Anticommuting sets for eight Pauli strings on two qubits

Each site has a spin ½ with Pauli matrices X, Y, Z, and a string is a product of these. Enclose the lowest eigenvalue E₀ of
  (a) H = −3Z₁ + Z₂ + 2X₁X₂ + 3Z₁X₂ + X₁Z₂ + 3Z₁Z₂ − 2Y₁Z₂ + Z₁Y₂
  (b) H = −Z₁ + 2Z₂ + X₁X₂ + Z₁X₂ − 2X₁Z₂ + Z₁Z₂ + 2Y₁Z₂ + 2Z₁Y₂
  (c) H = −Z₁ + 3Z₂ + 3X₁X₂ − Z₁X₂ + 3X₁Z₂ − Z₁Z₂ + 2Y₁Z₂ − 3Z₁Y₂

Bounds are rounded outwards (lower ones down, upper ones up). Percentages come from the rounded numbers as printed.

(a) Giving each term its own lowest eigenvalue, E₀ ≥ −16. These terms anticommute:
  Z₁ with X₁X₂, X₁Z₂, Y₁Z₂
  Z₂ with X₁X₂, Z₁X₂, Z₁Y₂
  X₁X₂ with Z₁X₂, X₁Z₂
  Z₁X₂ with Z₁Z₂, Z₁Y₂
  X₁Z₂ with Z₁Z₂, Y₁Z₂
  Z₁Z₂ with Y₁Z₂, Z₁Y₂
A sum Σ aP of mutually anticommuting strings squares to Σ a², so it is at least −√(Σ a²). Splitting the terms into such groups,
  −3Z₁ + X₁Z₂ − 2Y₁Z₂ ≥ −√(9 + 1 + 4) = −√14
  2X₁X₂ + Z₂ ≥ −√(4 + 1) = −√5
  3Z₁X₂ + 3Z₁Z₂ + Z₁Y₂ ≥ −√(9 + 9 + 1) = −√19
and E₀ ≥ −√5 − √14 − √19 ≥ −10.3367.

Putting a = ⟨P⟩ gives Σ⟨P⟩² ≤ 1 on any such set. These inequalities can be added with weights, even where the sets overlap. The weighted sets
  3 × {Z₂, X₁X₂, Z₁X₂}
  2 × {Z₁, X₁X₂, X₁Z₂}
  4 × {Z₁, X₁Z₂, Y₁Z₂}
  1 × {X₁Z₂, Z₁Z₂, Y₁Z₂}
  5 × {Z₁X₂, Z₁Z₂, Z₁Y₂}
add up to 6⟨Z₁⟩² + 3⟨Z₂⟩² + 5⟨X₁X₂⟩² + 8⟨Z₁X₂⟩² + 7⟨X₁Z₂⟩² + 6⟨Z₁Z₂⟩² + 5⟨Y₁Z₂⟩² + 5⟨Z₁Y₂⟩² ≤ 15. By Cauchy–Schwarz, with each squared coupling divided by its coefficient in that sum,
  ⟨H⟩² ≤ 15·(9/6 + 1/3 + 4/5 + 9/8 + 1/7 + 9/6 + 4/5 + 1/5) = 5377/56,
so E₀ ≥ −9.7989.

For an upper bound, take the state (unnormalized, with Z = 1 on ↑):
  (2 − i)|↑↑⟩ − 6|↑↓⟩ + (1 + i)|↓↑⟩ + (−1 + i)|↓↓⟩ on sites 1 and 2, with ⟨Z₁⟩ = 37/45, ⟨Z₂⟩ = ⟨Z₁Z₂⟩ = −31/45, ⟨X₁X₂⟩ = −2/5, ⟨X₁Z₂⟩ = −2/9, ⟨Y₁Z₂⟩ = 2/5, ⟨Z₁X₂⟩ = −8/15, ⟨Z₁Y₂⟩ = −16/45
This gives ⟨H⟩ = −3·(37/45) − 31/45 + 2·(−2/5) + 3·(−8/15) − 2/9 + 3·(−31/45) − 2·(2/5) − 16/45 = −9.

Hence −9.7989 ≤ E₀ ≤ −9, a gap of 8.9% of the trial energy's depth below the spectrum's mean (at 0). Numerically (uncertified) E₀ ≈ −9.0964, so the lower bound has 88% of the slack. In the numerical ground state the sets have Σ⟨P⟩² ≈ 0.92, 0.85, 0.90, 0.71, 0.92. Equality in the bound would need, among other things, ⟨X₁X₂⟩ ≈ −0.61, ⟨Y₁Z₂⟩ ≈ 0.61 and ⟨Z₁Z₂⟩ ≈ −0.77, where that state has −0.43, 0.49 and −0.68.

(b) Term by term, E₀ ≥ −12. Grouping the terms,
  −Z₁ + X₁X₂ ≥ −√(1 + 1) = −√2
  Z₁X₂ + 2Z₂ + 2Z₁Y₂ ≥ −√(1 + 4 + 4) = −3
  −2X₁Z₂ + Z₁Z₂ + 2Y₁Z₂ ≥ −√(4 + 1 + 4) = −3
and E₀ ≥ −6 − √2 ≥ −7.4143.

The weighted sets
  1 × {Z₂, X₁X₂, Z₁X₂}
  2 × {Z₁, X₁X₂, X₁Z₂}
  2 × {Z₁, X₁Z₂, Y₁Z₂}
  4 × {X₁Z₂, Z₁Z₂, Y₁Z₂}
  6 × {Z₂, Z₁X₂, Z₁Y₂}
add up to 4⟨Z₁⟩² + 7⟨Z₂⟩² + 3⟨X₁X₂⟩² + 7⟨Z₁X₂⟩² + 8⟨X₁Z₂⟩² + 4⟨Z₁Z₂⟩² + 6⟨Y₁Z₂⟩² + 6⟨Z₁Y₂⟩² ≤ 15. By Cauchy–Schwarz,
  ⟨H⟩² ≤ 15·(1/4 + 4/7 + 1/3 + 1/7 + 4/8 + 1/4 + 4/6 + 4/6) = 355/7,
so E₀ ≥ −7.1214.

For an upper bound, take the state:
  (1 − 2i)|↑↑⟩ − 7|↑↓⟩ + (1 − 2i)|↓↑⟩ + (3 − 2i)|↓↓⟩ on sites 1 and 2, with ⟨Z₁⟩ = 1/2, ⟨Z₂⟩ = −13/18, ⟨X₁X₂⟩ = 0, ⟨X₁Z₂⟩ = 13/18, ⟨Y₁Z₂⟩ = ⟨Z₁X₂⟩ = −7/18, ⟨Z₁Y₂⟩ = ⟨Z₁Z₂⟩ = −1/2
This gives ⟨H⟩ = −1/2 + 2·(−13/18) − 7/18 − 2·(13/18) − 1/2 + 2·(−7/18) + 2·(−1/2) = −109/18 ≤ −6.0555.

Hence −7.1214 ≤ E₀ ≤ −6.0555, a gap of 18% of the trial energy's depth below the spectrum's mean (at 0). Numerically E₀ ≈ −6.1051, so the lower bound has 95% of the slack. In the ground state the sets have Σ⟨P⟩² ≈ 0.76, 0.76, 0.97, 0.93, 0.97. Equality in the bound would need, among other things, ⟨X₁X₂⟩ ≈ −0.70, ⟨Y₁Z₂⟩ ≈ −0.70 and ⟨Z₁Y₂⟩ ≈ −0.70, where that state has 0.09, −0.46 and −0.46.

(c) Term by term, E₀ ≥ −17. Grouping the terms,
  −Z₁ + 3X₁X₂ + 3X₁Z₂ ≥ −√(1 + 9 + 9) = −√19
  −Z₁X₂ + 3Z₂ − 3Z₁Y₂ ≥ −√(1 + 9 + 9) = −√19
  −Z₁Z₂ + 2Y₁Z₂ ≥ −√(1 + 4) = −√5
and E₀ ≥ −√5 − 2√19 ≥ −10.9539.

The weighted sets
  1 × {Z₂, X₁X₂, Z₁X₂}
  2 × {Z₁, X₁X₂, X₁Z₂}
  2 × {X₁Z₂, Z₁Z₂, Y₁Z₂}
  3 × {Z₂, Z₁X₂, Z₁Y₂}
add up to 2⟨Z₁⟩² + 4⟨Z₂⟩² + 3⟨X₁X₂⟩² + 4⟨Z₁X₂⟩² + 4⟨X₁Z₂⟩² + 2⟨Z₁Z₂⟩² + 2⟨Y₁Z₂⟩² + 3⟨Z₁Y₂⟩² ≤ 8. By Cauchy–Schwarz,
  ⟨H⟩² ≤ 8·(1/2 + 9/4 + 9/3 + 1/4 + 9/4 + 1/2 + 4/2 + 9/3) = 110,
so E₀ ≥ −√110 ≥ −10.4881.

For an upper bound, take the state:
  −4i|↑↑⟩ + 6|↑↓⟩ + (−3 + i)|↓↑⟩ + (4 + 5i)|↓↓⟩ on sites 1 and 2, with ⟨Z₁⟩ = 1/103, ⟨Z₂⟩ = −51/103, ⟨X₁X₂⟩ = −76/103, ⟨X₁Z₂⟩ = −56/103, ⟨Y₁Z₂⟩ = −84/103, ⟨Z₁X₂⟩ = 14/103, ⟨Z₁Y₂⟩ = 86/103, ⟨Z₁Z₂⟩ = 11/103
This gives ⟨H⟩ = −1/103 + 3·(−51/103) + 3·(−76/103) − 14/103 + 3·(−56/103) − 11/103 + 2·(−84/103) − 3·(86/103) = −1001/103 ≤ −9.7184.

Hence −10.4881 ≤ E₀ ≤ −9.7184, a gap of 7.9% of the trial energy's depth below the spectrum's mean (at 0). Numerically E₀ ≈ −9.7476, so the lower bound has 96% of the slack. In the ground state the sets have Σ⟨P⟩² ≈ 0.78, 0.85, 0.98, 0.98. Equality in the bound would need, among other things, ⟨Z₁Z₂⟩ ≈ 0.38, ⟨Z₁⟩ ≈ 0.38 and ⟨Z₂⟩ ≈ −0.57, where that state has 0.03, 0.07 and −0.47.